# A lower bound from separate bonds, with squares for the couplings between them: 6 electrons in 6 orbitals of formyl cyanide with its C2–H bond stretched to 1.25 Å

Formyl cyanide (C₂HNO, SMILES O=CC#N, with its heavy atoms numbered from the left), with its C2–H bond stretched from 1.11 to 1.25 Å. Bond lengths in Å: O–C2 1.20; C3–N 1.14. We keep 6 electrons in 6 atom-centred combinations of RHF/cc-pVDZ orbitals, and freeze the other 22. They are 1 = p(O), 2 = p(C2), 3 = sp(C2→H), 4 = s(H), 5 = p(C3), 6 = p(N). Only the Coulomb integrals (pp|qq) and the larger exchange integrals (pq|pq) are kept, and the mean field of the others is included in h. Off-diagonal elements of h that are smaller than 20 millihartree are dropped.

H = Σ h_pq E_pq + ½ Σ (pq|rs) (E_pq E_rs − δ_qr E_ps), where E_pq = a†_p↑ a_q↑ + a†_p↓ a_q↓. It is defined by these rounded integrals, in units of 5 millihartree, with h_pq = h_qp and (pq|rs) = (qp|rs) = (rs|pq). Any others are zero.
h11 = −422, h22 = −462, h33 = −493, h44 = −377, h55 = −371, h66 = −316, h12 = −35, h15 = 4, h25 = −27, h26 = 7, h34 = −66, h56 = −41
(11|11) = 165, (11|22) = 77, (11|33) = 71, (11|44) = 49, (11|55) = 43, (11|66) = 30, (22|22) = 130, (22|33) = 124, (22|44) = 71, (22|55) = 63, (22|66) = 39, (33|33) = 161, (33|44) = 93, (33|55) = 61, (33|66) = 39, (44|44) = 149, (44|55) = 44, (44|66) = 32, (55|55) = 129, (55|66) = 78, (66|66) = 151
(23|23) = 14

Proved bounds are rounded outwards, the gaps between them come from the printed numbers, and a number after “at most” is rounded up. Means, estimates and other approximate numbers below are rounded one at a time, so a list of them can miss its exact total in the last digit, and one that shows as zero may just be small. The bounds and gains that are used to compare choices come from unrounded coefficients, so a proof with rounded ones can differ from them. Choices that are combined are tuned again together, so their gains do not simply add.

The aim is to bound the lowest energy E of 6 electrons from below, while solving nothing larger than two orbitals. Write E12 for E_pq with p = 1 and q = 2, n1 = E11, T12 = E12 + E21, d1 = n1 (n1 − 1)/2 for double occupation, and |X|² = X†X.

An exchange integral K = (pq|pq) contributes −½ K n_p n_q − 2K S_p·S_q + K P_pq to H, where S_p is the spin in orbital p and P_pq = (E_pq² + E_qp²)/2 moves a pair. Between fragments, count its first term as part of the Coulomb repulsion.

## Choosing the fragments

Keep together pairs of orbitals that form bonds in the Hartree–Fock state, and give each fragment the number of electrons that it has there, rounded:
A: orbitals 1 and 2, joined by h12 = −35, with two electrons
B: orbitals 3 and 4, joined by h34 = −66, with two electrons
C: orbitals 5 and 6, joined by h56 = −41, with two electrons
Solving each bond in the mean field of the rest gives occupations near m = (1.2, 0.8, 1.1, 0.9, 1, 1). The potential that these put on each orbital from the other fragments is (195.2, 294.6, 278.8, 191.6, 208.7, 138.9). Measure each fragment's excess of electrons Q, and each bond's dipole D, from them:
QA = n1 + n2 − 2, QB = n3 + n4 − 2, QC = n5 + n6 − 2
DA = (n1 − n2)/2 − 0.2, DB = (n3 − n4)/2 − 0.1, DC = (n5 − n6)/2

Then, with the mean field's double counting as the constant,
H = −648.32 + HA + HB + HC + W + 4 T15 − 27 T25 + 7 T26 − 28 S2·S3 + 14 P23
HA = −226.8 n1 − 167.4 n2 + 165 d1 + 130 d2 + 77 n1 n2 − 35 T12
HB = −214.2 n3 − 185.4 n4 + 161 d3 + 149 d4 + 93 n3 n4 − 66 T34
HC = −162.3 n5 − 177.1 n6 + 129 d5 + 151 d6 + 78 n5 n6 − 41 T56
W = 77 QA QB + 43.75 QA QC + 34 QA DB + 18.5 QA DC + 44 QB QC − 34 QB DA + 17 QB DC − 14.5 QC DA + 12 QC DB − 24 DA DB − 11 DA DC + 10 DB DC

## A trial state

Each bond's lowest singlet comes from a 3 × 3 matrix. With the electrons created in the order of their orbitals, up before down, the fragments' states are close to
φA = 46|20⟩ + 50|↑↓⟩ − 50|↓↑⟩ + 22|02⟩, with ⟨HA⟩ ≈ −364.71 and ⟨DA²⟩ ≈ 0.30
φB = 46|20⟩ + 50|↑↓⟩ − 50|↓↑⟩ + 35|02⟩, with ⟨HB⟩ ≈ −412.39 and ⟨DB²⟩ ≈ 0.39
φC = 33|20⟩ + 50|↑↓⟩ − 50|↓↑⟩ + 36|02⟩, with ⟨HC⟩ ≈ −318.10 and ⟨DC²⟩ ≈ 0.32
From the unrounded means, their product Φ has an energy of about −1743.52. Mixing in a little of what the couplings do to it, in amounts that are tuned numerically with the whole of H, gives
ψ = (1 + 0.08 DA DB + 0.06 DA DC − 0.03 DB DC − 0.08 E15 + 0.16 E25 + 0.13 E52 + 0.02 E61 − 0.07 E62) Φ
and summing exactly over its determinants shows that E ≤ −1749.31.

## A first bound

Each T lies between −2 and 2, so the hops between fragments contribute at least −76. Each P_pq − 2 S_p·S_q is at least −1, as its two parts act on different occupations, so the exchange contributes at least −14. W has only cross terms, and since 2xy ≥ −x² − y², it becomes a sum of squares once enough of each Q² and D² is added. What is added is subtracted from that fragment's Hamiltonian. The amounts are tuned numerically. A Q² costs nothing so long as the fragment still prefers its own number of electrons, but a D² costs its mean value, so the tuning keeps those small.

Completing squares exactly, with the last Q eliminated, confirms that
W + 69 QA² + 80.8 QB² + 55.8 QC² + 25.1 DA² + 16.4 DB² + 2.8 DC² ≥ 0.
Subtract from each fragment's Hamiltonian all the terms that were added for it to complete squares, and also μQ, with μ = −46, which changes nothing as the Q add up to zero. Its lowest levels with each number of electrons, rounded down, are then these.

| fragment | 0 | 1 | 2 | 3 | 4 |
| --- | --- | --- | --- | --- | --- |
| A | −369.01 | −362.21 | −372.77 | −355.81 | −370.41 |
| B | −415.37 | −398.09 | −418.93 | −363.81 | −348.57 |
| C | −315.20 | −313.87 | −319.02 | −264.76 | −218.00 |

Adding the lowest of each gives E ≥ −648.32 − 76 − 14 − 372.77 − 418.93 − 319.02 = −1849.04.

The lower bound is at most 99.73 below the upper bound. Evaluating each nonnegative part in ψ shows where that slack lies.

| part | slack |
| --- | --- |
| the bound on the hops | 66.23 |
| the bound on the exchange | 14.00 |
| the quadratic form | 17.03 |
| fragment A, above its lowest level | 1.30 |
| fragment B, above its lowest level | 0.29 |
| fragment C, above its lowest level | 0.88 |

## What to improve

The couplings lower the energy from Φ to ψ by only about 5.79, as they act at second order, while this bound pays for them at first order. The cure is to use squares whose large part gives zero on Φ.

For the hops, it may help to use each bond's bonding and antibonding orbitals, which are nearly full and nearly empty unless the bond is stretched. Name them after the bond, with a star for antibonding. Before normalizing, simple ones are
A = (4, 3) and A* = (3, −4) on orbitals 1 and 2, with ⟨nA*⟩ ≈ 0.08 in φA
B = (1, 1) and B* = (1, −1) on orbitals 3 and 4, with ⟨nB*⟩ ≈ 0.03 in φB
C = (1, 1) and C* = (1, −1) on orbitals 5 and 6, with ⟨nC*⟩ ≈ 0.07 in φC
Between the normalized orbitals, the hops are
−(44/√50) T(A, C) − (86/√50) T(A, C*) + (92/√50) T(A*, C) + (148/√50) T(A*, C*)

With the best coefficients, better squares would gain this much (computed, not proved).

| better squares for | gain |
| --- | --- |
| the hops as they stand | 24.33 |
| the hops in terms of bonding and antibonding orbitals | 49.12 |
| the exchange | 10.18 |
| the dipoles | 13.48 |

Combined with the exchange and the dipoles, the two ways of treating the hops would gain about 59.41 and 77.83 in all, when tuned together. Treat the hops in terms of bonding and antibonding orbitals, the exchange and the dipoles.

Besides rounding, two things can make a proof fall short: its tuning leaves safety margins, and it doesn't split a coupling between two fragments if either unrounded part would be under a fifth of it.

## Squares for the hops that Pauli's principle blocks

A hop τ T between two nearly full orbitals p and q can hardly act. Summing over spin, |α a_p† − τ a_q†|²/α = τ T_pq + α (2 − n_p) + (τ²/α)(2 − n_q), in which both new terms nearly vanish on Φ. Between two nearly empty orbitals, use |α a_p + τ a_q|²/α in the same way. With α tuned, and rounding up,
−(44/√50) T(A, C) + 6.28(2 − nA) + 6.17(2 − nC) ≥ 0
(148/√50) T(A*, C*) + 17.18 nA* + 25.5 nC* ≥ 0

## Squares for the charge transfer

Let [Q > 0] and [Q < 0] project on too many and too few electrons in the fragment of orbital p. Removing an electron from p either starts from Q > 0 or ends at Q < 0, so, summing over spin,
|α a_p [Q > 0] + τ a_q|²/α + |α′ a_p† [Q < 0] − τ a_q†|²/α′ = τ T_pq + α n_p [Q > 0] + (τ²/α) n_q + α′ (2 − n_p) [Q < 0] + (τ²/α′)(2 − n_q).
The terms with α and α′ act only on ionized fragments, whose levels have room to come down. A hop's coefficient can be split into a part τ for each of its ends, to use the room in both fragments. With tuned values, and rounding up,
−(86/√50) T(A, C*) + 45.2 nC* [QC > 0] + 3.28 nA + 13.2(2 − nC*) [QC < 0] + 11.21(2 − nA) ≥ 0
(27/√50) T(A*, C) + 14 nA* [QA > 0] + 1.05 nC + 10(2 − nA*) [QA < 0] + 1.46(2 − nC) ≥ 0
(65/√50) T(A*, C) + 15.2 nC [QC > 0] + 5.56 nA* + 28(2 − nC) [QC < 0] + 3.02(2 − nA*) ≥ 0

## Squares for the exchange

The spin S_p of one orbital in a bond turns the bond's singlet into its triplet. So does the anti-Hermitian spin current S_pq − S_qp, where S_pq = ½ a_p† σ a_q with σ the Pauli matrices. A combination Y of the two annihilates the singlet if, apart from its sign, the current's coefficient is the covalent amplitude divided by the sum of the ionic ones. Rounding that gives
Y3 = S3 − 0.62(S34 − S43)

For a spin S_r in another fragment, summing over components, |α Y_p + ½ τ S_r|²/α = τ S_p·S_r + α |Y_p|² + (τ²/4α) S_r², and α can grow until an excited level of p's fragment comes down to its ground state. With tuned values, and rounding up,
−28 S2·S3 + 71|Y3|² + 2.77 S2² ≥ 0

Removing a pair from orbital p, with b_p = a_p↓ a_p↑, either starts from Q > 0 in its fragment or ends at Q < −1. With brackets for the projectors on these, and e_p = 1 − n_p + d_p for an empty orbital, the squares |α b_p [Q > 0] + τ b_q|²/α + |α′ b_p† [Q < −1] + τ b_q†|²/α′ give, after rounding up,
14 P23 + 84 d3 [QB > 0] + 2.34 d2 + 92 e3 [QB < −1] + 2.14 e2 ≥ 0

## Squares for the dispersion

Give half of each product of two dipoles to each of its bonds. The terms of W with a dipole are then Σ D V, where the fields are
VA = −34 QB − 14.5 QC − 12 DB − 5.5 DC
VB = 34 QA + 12 QC − 12 DA + 5 DC
VC = 18.5 QA + 17 QB − 5.5 DA + 5 DB
D doesn't vanish on a bond's state φ, but the anti-Hermitian current E_pq − E_qp excites φ in nearly the same way. So R = D + y (E_pq − E_qp) nearly annihilates it, when y minimizes the length of Rφ:
RA = DA − 0.32(E12 − E21), with ⟨|RA|²⟩ ≈ 0.009 in φA
RB = DB − 0.4(E34 − E43), with ⟨|RB|²⟩ ≈ 0.001 in φB
RC = DC − 0.34(E56 − E65), with ⟨|RC|²⟩ ≈ 0.001 in φC
The current drops out of the cross term of the square w |R + V/2w|² = w |R|² + D V + V²/4w, because it commutes with V. That replaces D V by −V²/4w, a polarization energy, and subtracts w |R|² from the bond's Hamiltonian. So w can grow until that brings one of the bond's other levels down to φ. Tuning all the coefficients together gives w = 27.6 for A, w = 71.2 for B and w = 25 for C. What is left of W is its terms with two Q, which we call W′.

## The improved bound

Completing squares exactly, with the last Q eliminated, confirms that
W′ − VA²/110.4 − VB²/284.8 − VC²/100 + 49 QA² + 58.7 QB² + 3.8 QC² + 3 DA² + 3.1 DB² + 1.6 DC² ≥ 0.
Subtract from each fragment's Hamiltonian all the terms that were added for it to complete squares, and also μQ, with μ = −41, which changes nothing as the Q add up to zero. Its lowest levels with each number of electrons, rounded down, are then these.

| fragment | 0 | 1 | 2 | 3 | 4 |
| --- | --- | --- | --- | --- | --- |
| A | −342.39 | −384.71 | −386.10 | −385.25 | −383.01 |
| B | −409.55 | −411.21 | −413.66 | −412.86 | −354.75 |
| C | −194.86 | −322.26 | −324.16 | −323.57 | −193.90 |

Adding the lowest of each gives E ≥ −648.32 − 386.1 − 413.66 − 324.16 = −1772.24.

The lower bound is at most 22.93 below the upper bound. Evaluating each nonnegative part in ψ shows where that slack lies.

| part | slack |
| --- | --- |
| the squares for T(A, C) | 1.15 |
| the squares for T(A, C*) | 5.15 |
| the squares for T(A*, C) | 4.52 |
| the squares for T(A*, C*) | 3.10 |
| the squares for S2·S3 | 1.35 |
| the squares for P23 | 0.77 |
| the square with RA | 0.63 |
| the square with RB | 0.14 |
| the square with RC | 0.19 |
| the quadratic form | 1.72 |
| fragment A, above its lowest level | 2.78 |
| fragment B, above its lowest level | 0.06 |
| fragment C, above its lowest level | 1.38 |
| rounding of the total and of the rows above | −0.01 |

## Result

So −1772.24 ≤ E ≤ −1749.31 is proved for this Hamiltonian. The window is 22.93 wide (about 115 millihartree). Diagonalizing in floating point gives E ≈ −1750.33, which isn't part of the proof.

# The same method for 6 electrons in 6 orbitals of formyl cyanide with its C2–H bond stretched to 2.35 Å

Formyl cyanide (C₂HNO, SMILES O=CC#N, with its heavy atoms numbered from the left), with its C2–H bond stretched from 1.11 to 2.35 Å. Bond lengths in Å: O–C2 1.20; C3–N 1.15. We keep 6 electrons in 6 atom-centred combinations of RHF/cc-pVDZ orbitals, and freeze the other 22. They are 1 = p(O), 2 = p(C2), 3 = sp(C2→H), 4 = s(H), 5 = p(C3), 6 = p(N). Only the Coulomb integrals (pp|qq) and the larger exchange integrals (pq|pq) are kept, and the mean field of the others is included in h. Off-diagonal elements of h that are smaller than 20 millihartree are dropped.

H = Σ h_pq E_pq + ½ Σ (pq|rs) (E_pq E_rs − δ_qr E_ps), where E_pq = a†_p↑ a_q↑ + a†_p↓ a_q↓. It is defined by these rounded integrals, in units of 5 millihartree, with h_pq = h_qp and (pq|rs) = (qp|rs) = (rs|pq). Any others are zero.
h11 = −427, h22 = −428, h33 = −432, h44 = −303, h55 = −362, h66 = −313, h12 = −35, h15 = 4, h25 = −26, h26 = 7, h34 = −20, h56 = −41
(11|11) = 165, (11|22) = 77, (11|33) = 71, (11|44) = 42, (11|55) = 43, (11|66) = 30, (22|22) = 131, (22|33) = 111, (22|44) = 47, (22|55) = 63, (22|66) = 39, (33|33) = 128, (33|44) = 56, (33|55) = 59, (33|66) = 38, (44|44) = 112, (44|55) = 35, (44|66) = 27, (55|55) = 130, (55|66) = 78, (66|66) = 152
(23|23) = 10

The aim is to bound the lowest energy E of 6 electrons from below, while solving nothing larger than two orbitals.

## Choosing the fragments

Keep together pairs of orbitals that form bonds in the Hartree–Fock state, and give each fragment the number of electrons that it has there, rounded:
A: orbitals 1 and 2, joined by h12 = −35, with two electrons
B: orbitals 3 and 4, joined by h34 = −20, with two electrons
C: orbitals 5 and 6, joined by h56 = −41, with two electrons
Solving each bond in the mean field of the rest gives occupations near m = (1.3, 0.7, 1, 1, 1, 1). The potential that these put on each orbital from the other fragments is (186, 255, 263.5, 149.5, 194, 131.3). Measure each fragment's excess of electrons Q, and each bond's dipole D, from them:
QA = n1 + n2 − 2, QB = n3 + n4 − 2, QC = n5 + n6 − 2
DA = (n1 − n2)/2 − 0.3, DB = (n3 − n4)/2, DC = (n5 − n6)/2

Then, with the mean field's double counting as the constant,
H = −579.3 + HA + HB + HC + W + 4 T15 − 26 T25 + 7 T26 − 20 S2·S3 + 10 P23
HA = −241 n1 − 173 n2 + 165 d1 + 131 d2 + 77 n1 n2 − 35 T12
HB = −168.5 n3 − 153.5 n4 + 128 d3 + 112 d4 + 56 n3 n4 − 20 T34
HC = −168 n5 − 181.7 n6 + 130 d5 + 152 d6 + 78 n5 n6 − 41 T56
W = 66.5 QA QB + 43.75 QA QC + 44 QA DB + 18.5 QA DC + 39.75 QB QC − 20 QB DA + 14.5 QB DC − 14.5 QC DA + 17.5 QC DB − 30 DA DB − 11 DA DC + 13 DB DC

## A trial state

Each bond's lowest singlet comes from a 3 × 3 matrix. With the electrons created in the order of their orbitals, up before down, the fragments' states are close to
φA = 50|20⟩ + 49|↑↓⟩ − 49|↓↑⟩ + 20|02⟩, with ⟨HA⟩ ≈ −386.52 and ⟨DA²⟩ ≈ 0.30
φB = 26|20⟩ + 50|↑↓⟩ − 50|↓↑⟩ + 22|02⟩, with ⟨HB⟩ ≈ −285.34 and ⟨DB²⟩ ≈ 0.19
φC = 33|20⟩ + 50|↑↓⟩ − 50|↓↑⟩ + 35|02⟩, with ⟨HC⟩ ≈ −328.06 and ⟨DC²⟩ ≈ 0.32
From the unrounded means, their product Φ has an energy of about −1579.20. Mixing in a little of what the couplings do to it, in amounts that are tuned numerically with the whole of H, gives
ψ = (1 + 0.11 DA DB + 0.06 DA DC − 0.04 DB DC − 0.09 E15 + 0.16 E25 + 0.12 E52 − 0.07 E62) Φ
and summing exactly over its determinants shows that E ≤ −1584.59.

## A first bound

Each T lies between −2 and 2, so the hops between fragments contribute at least −74. Each P_pq − 2 S_p·S_q is at least −1, as its two parts act on different occupations, so the exchange contributes at least −10.

Completing squares exactly, with the last Q eliminated, confirms that
W + 67.2 QA² + 46.3 QB² + 55.4 QC² + 22.5 DA² + 29.5 DB² + 3 DC² ≥ 0.
Subtract from each fragment's Hamiltonian all the terms that were added for it to complete squares, and also μQ, with μ = −52, which changes nothing as the Q add up to zero. Its lowest levels with each number of electrons, rounded down, are then these.

| fragment | 0 | 1 | 2 | 3 | 4 |
| --- | --- | --- | --- | --- | --- |
| A | −374.83 | −378.21 | −393.73 | −378.33 | −390.83 |
| B | −289.20 | −288.04 | −292.56 | −272.69 | −261.20 |
| C | −325.60 | −324.57 | −329.04 | −272.91 | −223.00 |

Adding the lowest of each gives E ≥ −579.3 − 74 − 10 − 393.73 − 292.56 − 329.04 = −1678.63.

The lower bound is at most 94.04 below the upper bound.

| part | slack |
| --- | --- |
| the bound on the hops | 64.36 |
| the bound on the exchange | 10.00 |
| the quadratic form | 15.88 |
| fragment A, above its lowest level | 1.13 |
| fragment B, above its lowest level | 1.72 |
| fragment C, above its lowest level | 0.94 |
| rounding of the total and of the rows above | 0.01 |

## What to improve

The couplings lower the energy from Φ to ψ by only about 5.39, as they act at second order, while this bound pays for them at first order.

For the hops, it may help to use each bond's bonding and antibonding orbitals, which are nearly full and nearly empty unless the bond is stretched. Before normalizing, simple ones are
A = (4, 3) and A* = (3, −4) on orbitals 1 and 2, with ⟨nA*⟩ ≈ 0.07 in φA
B = (1, 1) and B* = (1, −1) on orbitals 3 and 4, with ⟨nB*⟩ ≈ 0.22 in φB
C = (1, 1) and C* = (1, −1) on orbitals 5 and 6, with ⟨nC*⟩ ≈ 0.07 in φC
Between the normalized orbitals, the hops are
−(41/√50) T(A, C) − (83/√50) T(A, C*) + (88/√50) T(A*, C) + (144/√50) T(A*, C*)

With the best coefficients, better squares would gain this much (computed, not proved).

| better squares for | gain |
| --- | --- |
| the hops as they stand | 25.27 |
| the hops in terms of bonding and antibonding orbitals | 50.05 |
| the exchange | 6.08 |
| the dipoles | 12.59 |

Combined with the exchange and the dipoles, the two ways of treating the hops would gain about 49.40 and 68.50 in all, when tuned together. Treat the hops in terms of bonding and antibonding orbitals, the exchange and the dipoles.

## Squares for the hops that Pauli's principle blocks

With α tuned, and rounding up,
−(41/√50) T(A, C) + 6.12(2 − nA) + 5.5(2 − nC) ≥ 0
(144/√50) T(A*, C*) + 15.89 nA* + 26.1 nC* ≥ 0

## Squares for the charge transfer

With tuned values, and rounding up,
−(83/√50) T(A, C*) + 43.1 nC* [QC > 0] + 3.2 nA + 11.8(2 − nC*) [QC < 0] + 11.68(2 − nA) ≥ 0
(18/√50) T(A*, C) + 7.5 nA* [QA > 0] + 0.87 nC + 9.5(2 − nA*) [QA < 0] + 0.69(2 − nC) ≥ 0
(70/√50) T(A*, C) + 15.9 nC [QC > 0] + 6.17 nA* + 28.6(2 − nC) [QC < 0] + 3.43(2 − nA*) ≥ 0

## Squares for the exchange

The spin S_p of one orbital in a bond turns the bond's singlet into its triplet. So does the anti-Hermitian spin current S_pq − S_qp, where S_pq = ½ a_p† σ a_q with σ the Pauli matrices. A combination Y of the two annihilates the singlet if, apart from its sign, the current's coefficient is the covalent amplitude divided by the sum of the ionic ones. Rounding that gives
Y2 = S2 + 0.7(S12 − S21)
Y3 = S3 − 1.04(S34 − S43)

With tuned values, and rounding up,
−10 S2·S3 + 7.48|Y2|² + 3.35 S3² ≥ 0
−10 S2·S3 + 9.2|Y3|² + 2.72 S2² ≥ 0

Removing a pair from orbital p, with b_p = a_p↓ a_p↑, either starts from Q > 0 in its fragment or ends at Q < −1. With brackets for the projectors on these, and e_p = 1 − n_p + d_p for an empty orbital, the squares |α b_p [Q > 0] + τ b_q|²/α + |α′ b_p† [Q < −1] + τ b_q†|²/α′ give
10 P23 + 23.2 d3 [QB > 0] + 4.32 d2 + 29.5 e3 [QB < −1] + 3.39 e2 ≥ 0

## Squares for the dispersion

The terms of W with a dipole are then Σ D V, where the fields are
VA = −20 QB − 14.5 QC − 15 DB − 5.5 DC
VB = 44 QA + 17.5 QC − 15 DA + 6.5 DC
VC = 18.5 QA + 14.5 QB − 5.5 DA + 6.5 DB
D doesn't vanish on a bond's state φ, but the anti-Hermitian current E_pq − E_qp excites φ in nearly the same way. So R = D + y (E_pq − E_qp) nearly annihilates it, when y minimizes the length of Rφ:
RA = DA − 0.33(E12 − E21), with ⟨|RA|²⟩ ≈ 0.012 in φA
RB = DB − 0.24(E34 − E43), with ⟨|RB|²⟩ ≈ 0.002 in φB
RC = DC − 0.34(E56 − E65), with ⟨|RC|²⟩ ≈ 0.000 in φC
Tuning all the coefficients together gives w = 22.7 for A, w = 41.1 for B and w = 25.8 for C.

## The improved bound

Completing squares exactly, with the last Q eliminated, confirms that
W′ − VA²/90.8 − VB²/164.4 − VC²/103.2 + 51.1 QA² + 40 QB² + 6.2 QC² + 5.7 DA² + 5 DB² + 1.5 DC² ≥ 0.
Subtract from each fragment's Hamiltonian all the terms that were added for it to complete squares, and also μQ, with μ = −48, which changes nothing as the Q add up to zero. Its lowest levels with each number of electrons, rounded down, are then these.

| fragment | 0 | 1 | 2 | 3 | 4 |
| --- | --- | --- | --- | --- | --- |
| A | −367.81 | −408.67 | −409.42 | −408.72 | −404.80 |
| B | −285.50 | −287.63 | −288.71 | −287.71 | −267.20 |
| C | −213.98 | −332.85 | −333.73 | −332.69 | −206.14 |

Adding the lowest of each gives E ≥ −579.3 − 409.42 − 288.71 − 333.73 = −1611.16.

The lower bound is at most 26.57 below the upper bound.

| part | slack |
| --- | --- |
| the squares for T(A, C) | 0.98 |
| the squares for T(A, C*) | 4.89 |
| the squares for T(A*, C) | 4.88 |
| the squares for T(A*, C*) | 3.19 |
| the squares for S2·S3 | 3.38 |
| the squares for P23 | 1.36 |
| the square with RA | 0.68 |
| the square with RB | 0.59 |
| the square with RC | 0.17 |
| the quadratic form | 2.04 |
| fragment A, above its lowest level | 2.76 |
| fragment B, above its lowest level | 0.35 |
| fragment C, above its lowest level | 1.29 |
| rounding of the total and of the rows above | 0.01 |

## Result

So −1611.16 ≤ E ≤ −1584.59 is proved for this Hamiltonian. The window is 26.57 wide (about 133 millihartree). Diagonalizing in floating point gives E ≈ −1585.60, which isn't part of the proof.